The ground-state spin of spins 1/2 and 2 on a 12-site fragment of the face-centred cubic lattice

Sites 1…5, 8, 10, 11 have spin s = 1/2; sites 6, 7, 9, 12 have spin s = 2. H = Σ J Sᵢ·Sⱼ over 18 bonds:
J = 4 on 1–6, 2–6, 3–7, 4–7, 5–9, 6–10, 7–11, 8–12, 9–10, 11–12
J = 3 on 1–2, 1–5, 2–3, 3–4, 4–8, 10–11
J = −1 on 6–9, 7–12
Without diagonalizing, which total spin from 0 to 12 has the least energy E(S)? M is the total Sᶻ.

Bounds are rounded outwards (lower ones down, upper ones up). Differences and the percentage come from the printed bounds.

Lieb–Mattis fails on the loop 1–2–6–1, with its 3 antiferromagnetic bonds. A best collinear state turns 3, 4, 6, 8, 9, 11 down and frustrates 1–2, 1–5, 3–4, 4–8, for an energy −52.5 + 2×3 = −46.5 and |M| = 0. A matrix-product state certifies E(0) ≤ −60.264. Any sector with a lower bound above that is out.

Split H − 7.5M into solvable pieces, whose minima add up to a lower bound. S(A) sums the spins on the sites A, and a ⊗ b → c gives the sizes of two spins and of their sum. M′ is a piece's own M:
  2.6 S₁·S₅ is least at 1/2 ⊗ 1/2 → 0: 2.6×(−0.75) = −1.95; likewise S₄·S₈
  3 S₂·S₃ is least at 1/2 ⊗ 1/2 → 0: 3×(−0.75) = −2.25
  0.6 S₅·S₉ − 1.5M′ is least at 1/2 ⊗ 2 → 3/2: 0.6×(−1.5) − 1.5×(3/2) = −3.15; likewise S₈·S₁₂
  −S₆·S₉ is least at 2 ⊗ 2 → 4: −4; likewise S₇·S₁₂
  0.5 S₆·S₁₀ is least at 2 ⊗ 1/2 → 3/2: 0.5×(−1.5) = −0.75; likewise S₇·S₁₁
  0.4 S₅·S(1,9) is least at 1/2 ⊗ 5/2 → 2: 0.4×(−1.75) = −0.7; likewise S₈·S(4,12)
  S₆·S(1,2,10) − 1.5M′ is least at 2 ⊗ 3/2 → 1/2: −4.5 − 1.5×(1/2) = −5.25; likewise S₇·S(3,4,11)
  3 S₉·S(5,10) − 6M′ is least at 2 ⊗ 1 → 1: 3×(−3) − 6×1 = −15; likewise S₁₂·S(8,11)
  S₁₀·S(6,9) is least at 1/2 ⊗ 4 → 7/2: −2.5; likewise S₁₁·S(7,12)
  1.5 S₁₀·S(6,11) is least at 1/2 ⊗ 5/2 → 2: 1.5×(−1.75) = −2.625; likewise S₁₁·S(7,10)
  1.5 S(1,2,6)² − 6M′ is least at spin 1: 1.5×2 − 6×1 = −3; likewise S(3,4,7)²
Bonds in several pieces get their full J: 2.6 + 0.4 = 3 on 1–5; 3 + 1 = 4 on 1–6, 2–6, 9–10; 3 + 0.6 + 0.4 = 4 on 5–9; 1.5 + 2×1 + 0.5 = 4 on 6–10; 2×1.5 = 3 on 10–11 (and bonds equivalent by symmetry). The pieces' fields total 6 + 1.5 = 7.5 on every site. Subtract the squares' s(s+1) terms, 22.5. The sum is −2×1.95 − 2.25 − 2×3.15 − 2×4 − 2×0.75 − 2×0.7 − 2×5.25 − 2×15 − 2×2.5 − 2×2.625 − 2×3 − 22.5 = −102.6, so at M = S, E(S) ≥ −102.6 + 7.5S. That reaches −60.264 at S ≈ 5.64, and excludes S ≥ 6.

A moment bound minimizes ⟨H⟩ requiring only ⟨O†O⟩ ≥ 0 for spin polynomials O of a given degree (at degree 3, scalars and vectors on connected sites), and that S² acts as S(S+1) in the moments used. Optimality adds two facts about a sector's lowest state: ⟨[H, Sᵢ·Sⱼ×Sₖ]⟩ = 0, and ⟨[O, [H, O]]⟩ ≥ 0 for O = Σ c Sᵢ·Sⱼ. Certified bounds on E(S) (costs are for S = 0), with a dash where one wasn't run:
S | multiplets | degree 1 (36 moments, <0.1 s) ≥ | degree 2 (915, 0.9 s) ≥ | + optimality (915, 2 s) ≥ | + degree 3 (3046, 12 s) ≥ | trial ≤
0 | 860 | −92.353 | −60.322 | −60.300 | −60.266 | −60.264
1 | 2370 | −91.799 | −60.210 | −60.184 | −60.139 | −60.135
2 | 3338 | −90.605 | −59.962 | – | – | –
3 | 3628 | −88.574 | −59.557 | – | – | –
4 | 3304 | −85.390 | −58.930 | – | – | –
5 | 2584 | −80.705 | −54.422 | – | – | –
The spins not listed are already excluded.

Degree 1 removes none; degree 2 removes S = 1 to 5. E(0) is enclosed to 0.002 (0.0033% of 60.264). So the ground state has S = 0, as the collinear state suggests. The lowest level of another spin lies between −60.139 + 60.264 = 0.125 and −60.135 + 60.266 = 0.131 higher. In H − hM, no higher spin crosses before h = 0.125.

Uncertified, symmetrized ⟨Sᵢ·Sⱼ⟩ at S = 0 in the last relaxation (trial state in brackets), for one bond of each symmetry class: 0.25 (0.25) on 1–2, 0.15 (0.15) on 1–5, −1.48 (−1.48) on 1–6, −0.23 (−0.23) on 2–3, −1.42 (−1.42) on 2–6, −1.49 (−1.49) on 5–9, 3.44 (3.44) on 6–9, −1.19 (−1.19) on 6–10, −1.23 (−1.23) on 9–10, −0.22 (−0.22) on 10–11.